Rydberg blockade on a king's graph with vacancies (23 atoms), at detuning Δ = 1

23 atoms sit on a square grid of spacing 1 (dots are empty):
  1  2  3  4  .  5
  6  7  8  9 10 11
 12 13 14  . 15  .
  . 16 17 18  . 19
 20 21 22  . 23  .
A radius of 1.6 blockades 54 pairs. No such pair may be doubly excited. In units of half the Rabi frequency, H = −Σ σˣᵢ − Δk on the allowed configurations, where k counts excited atoms and Δ = 1. Bound the lowest energy E₀.

Bounds, including those on Hψ/ψ, ⟨k⟩ and the cliques' levels, are rounded outwards (lower ones down, upper ones up). Widths come from the printed bounds.

Keeping the blockade only inside the cliques {1,2,6,7}, {3,4,8,9}, {5}, {10,11,15}, {12}, {13,14,16,17}, {18,22}, {19,23}, {20,21} enlarges the space, which can only lower the energy. Each clique is then a superatom whose drive grows as √size, with lowest level −(1 + √(1 + 4×4))/2 > −2.562, −(1 + √(1 + 4×3))/2 > −2.303, −(1 + √(1 + 4×2))/2 = −2 and −(1 + √(1 + 4×1))/2 > −1.619, so E₀ ≥ −3×2.562 − 2.303 − 3×2 − 2×1.619 = −19.227.

Off-diagonal elements are ≤ 0, so E₀ ≥ min Hψ/ψ for any ψ > 0 (Barta). The N(k) configurations with k excitations leave at most F(k) atoms free to be excited. Take ψ = 0.85ᵏ. Then Hψ/ψ (last column) is lowest for an excited set that leaves the most free:
k | N | such a set | its free atoms | F | −k/0.85 − k − 0.85F ≥
0 | 1 | {} | {1…23} | 23 | −19.55
1 | 23 | {5} | {1,2,3,4,6,7,8,9,12…23} | 20 | −19.18
2 | 199 | {5,19} | {1,2,3,4,6,7,8,9,12,13,14,16,17,18,20,21,22} | 17 | −18.81
3 | 836 | {5,15,23} | {1,2,3,4,6,7,8,12,13,14,16,17,20,21,22} | 15 | −19.28
4 | 1839 | {4,5,15,23} | {1,2,6,7,12,13,14,16,17,20,21,22} | 12 | −18.91
5 | 2148 | {5,15,20,22,23} | {1,2,3,4,6,7,8,12,13,14} | 10 | −19.39
6 | 1296 | {4,5,15,20,22,23} | {1,2,6,7,12,13,14} | 7 | −19.01
7 | 381 | {1,3,12,14,20,22,23} | {5,10,11,15} | 4 | −18.64
8 | 49 | {1,5,12,14,15,20,22,23} | {3,4} | 2 | −19.12
9 | 3 | {1,3,5,12,14,15,20,22,23} | {} | 0 | −19.59
So this ψ gives E₀ ≥ −19.59. From above, ψ = 0.9ᵏ weights the rows by N×0.81ᵏ ≈ 1, 18.6, 131, 444, 792, 749, 366, 87.2, 9.08, 0.450. The unrounded weights give ⟨k⟩ ≥ 4.391, so E₀ ≤ −(1 + 2/0.9)⟨k⟩ ≤ −14.14.

Now let ψ be any function of k. Barta gives E₀ ≥ −19.04 if every ratio r(k) = ψ(k+1)/ψ(k) has F(k)r(k) ≤ 19.04 − k − k/r(k−1). Rounding each down:
  r(0) = 19.04/23 → 0.8278
  r(1) = (19.04 − 1 − 1/0.8278)/20 → 0.8415
  r(2) = (19.04 − 2 − 2/0.8415)/17 → 0.8625
  r(3) = (19.04 − 3 − 3/0.8625)/15 → 0.8374
  r(4) = (19.04 − 4 − 4/0.8374)/12 → 0.8552
  r(5) = (19.04 − 5 − 5/0.8552)/10 → 0.8193
  r(6) = (19.04 − 6 − 6/0.8193)/7 → 0.8166
  r(7) = (19.04 − 7 − 7/0.8166)/4 → 0.8669
  r(8) = (19.04 − 8 − 8/0.8669)/2 → 0.9058
and finally 19.04 − 9 − 9/0.9058 ≈ 0.10 ≥ 0. This is a tridiagonal eigenproblem with squared off-diagonals (k+1)F(k) = 23, 40, 51, 60, 60, 60, 49, 32, 18. Rayleigh's upper bound replaces F(k) by its mean (k+1)N(k+1)/N(k), giving 23, 2²×199/23 ≈ 34.6, 3²×836/199 ≈ 37.8, 4²×1839/836 ≈ 35.2, 5²×2148/1839 ≈ 29.2, 6²×1296/2148 ≈ 21.7, 7²×381/1296 ≈ 14.4, 8²×49/381 ≈ 8.23, 9²×3/49 ≈ 4.96.

Barta's and Rayleigh's bounds, each optimized separately, with parameters counted after symmetry and widths relative to the 6.5106 that driving provably gains below −9:
  ψ(k), from the two tridiagonal eigenvalues (9 parameters): [−19.0383, −14.2524], 74%
  a factor per excited atom (23 parameters, 0.3 s): [−17.6247, −15.4643], 33%
  × a function of k (31 parameters, 0.3 s): [−16.9791, −15.4719], 23%
  × a factor per free atom (51 parameters, 1 s): [−15.8231, −15.5062], 4.9%
  × pair factors at distance 2 in the blockade graph (114 parameters, 15 s): [−15.6814, −15.5076], 2.7%
  eigenvector (all 6775 configurations): [−15.5107, −15.5106]

Elsewhere ψ(k) gives [−4.97, −4.53] at Δ = −4, [−14.04, −10.66] at Δ = 0, [−25.20, −20.35] at Δ = 2 and [−180.90, −180.24] at Δ = 20. For large Δ the ends approach −9Δ − 18/Δ and −9Δ − 4.96/Δ.